Vibrational levels v = 0 to 5 of ¹¹²Cd¹⁹F

The ²Σ⁺ state of ¹¹²Cd¹⁹F, not rotating and with electron spin ignored, is modelled in cm⁻¹ on the whole line by

H = −3.363 d²/dx² + V, V = 20930y² + 400y³ + 1600y⁴ + 1800y⁵ + 1000y⁶, y = 1 − e⁻ˣ < 1.

Here x = 1.8(r − 1.982) for a bond length r in Å, and the reduced mass 16.241 u gives the kinetic coefficient K = 3.363. V was fitted to CCSD(T)/def2-TZVPP energies from 1.79 to 2.41 Å (rms error 0.7 cm⁻¹ about its unrounded minimum) and made to keep a single well outside that range; the rounded numbers define H.

Enclose the eigenvalues E₀ < … < E₅. Could a single Morse curve have these 6 levels? All claims are about this model, not about experiment.

Bounds, including derived ones and any figure marked "at least", are rounded outwards (lower ones down, upper ones up). Unless stated otherwise, widths and differences come from the printed numbers.

A lower bound on E₅ from a trial function needs one on E₆ first. The Morse curve M = 21100(y + 0.001)² − 13 lies under V, since V − M ≈ 12.98 − 42.2y − 170y² + 400y³ + 1600y⁴ + 1800y⁵ + 1000y⁶ is never negative for y ≤ 1 (Sturm's theorem). Its levels, 533.2965(v + ½) − 3.363(v + ½)² − 13, are lower bounds by the min–max principle: E₀ ≥ 252.8, E₁ ≥ 779.3, E₂ ≥ 1299.2, E₃ ≥ 1812.3, E₄ ≥ 2318.7, E₅ ≥ 2818.4 and E₆ ≥ 3311.3.

As trial functions take φ_v = exp(−(78.89 − v)x − 79.3e⁻ˣ) L_v^(157.78 − 2v)(158.6e⁻ˣ), with L a Laguerre polynomial. They are the eigenfunctions of a Morse curve close to 21148(y + 0.00113)², and their mean energies ε and variances σ² are rational. Kato's inequalities, ε − σ²/(β − ε) ≤ E_v ≤ ε + σ²/(ε − α) for E_(v−1) ≤ α < ε < β ≤ E_(v+1), pass each level's best bound so far to its neighbour. Going down, the first step is 2832.9303 − 84.696/(3311.3 − 2832.9303) for E₅. Going up from E₀ ≤ 264.696, the first step is 789.5610 + 28.12/524.865 for E₁.

v | ε | σ² | lower | upper
0 | 264.6959 | 12.39 | 264.672 | 264.696
1 | 789.5610 | 28.12 | 789.506 | 789.615
2 | 1308.7525 | 30.90 | 1308.692 | 1308.813
3 | 1822.3364 | 27.38 | 1822.282 | 1822.390
4 | 2330.3757 | 35.37 | 2330.305 | 2330.446
5 | 2832.9303 | 84.696 | 2832.753 | 2833.099

Lehmann's method uses all functions at once: if (H − λ)(H − 3311.3) is negative on a j-dimensional space, at least j levels lie between λ and 3311.3, and as at most 6 lie below that, E_(6−j) > λ. Take exp(−(73.89 + k)x − 79.3e⁻ˣ) for k = 0, …, N − 1, which span φ₀ to φ₅ at N = 6. With Ritz values from above, the widths, in parts per million of the fundamental (524.9 cm⁻¹), are as follows. The first row is the table above, and the others are taken before rounding. Only the first row's time includes optimizing the exponents.

functions | E₀ | E₁ | E₂ | E₃ | E₄ | E₅ | time
one each | 46 | 210 | 230 | 210 | 270 | 660 | 700 ms
N = 6 | <0.001 | 0.0057 | 0.14 | 18 | 56 | 300 | 10 ms
N = 10 | <0.001 | <0.001 | <0.001 | 0.0013 | 0.010 | 15 | 10 ms
N = 14 | <0.001 | <0.001 | <0.001 | <0.001 | <0.001 | 0.0019 | 20 ms

For v = 2 and 3, ε is provably below E_v (by up to 0.0050), so the mean alone would have been a false upper bound. The best of these enclosures for ¹¹²Cd¹⁹F, rounded outwards, are:

v | E_v | E_v − 2E_(v−1) + E_(v−2)
0 | [264.67411, 264.67412] | –
1 | [789.55271, 789.55272] | –
2 | [1308.75659, 1308.75660] | [−5.67474, −5.67470]
3 | [1822.34135, 1822.34136] | [−5.61914, −5.61910]
4 | [2330.35813, 2330.35814] | [−5.56800, −5.56796]
5 | [2832.85384, 2832.85385] | [−5.52109, −5.52105]

A Morse spectrum has equal second differences, so these levels are not one. Extrapolating it from the lowest three gives 10E₂ − 15E₁ + 6E₀ for v = 5. That lies in [2832.31976, 2832.32007], and is too low by at least 0.53 cm⁻¹.

Gaps and ratios use the printed bounds unless stated. Intermediate decimals and uncertified values are each rounded from full precision.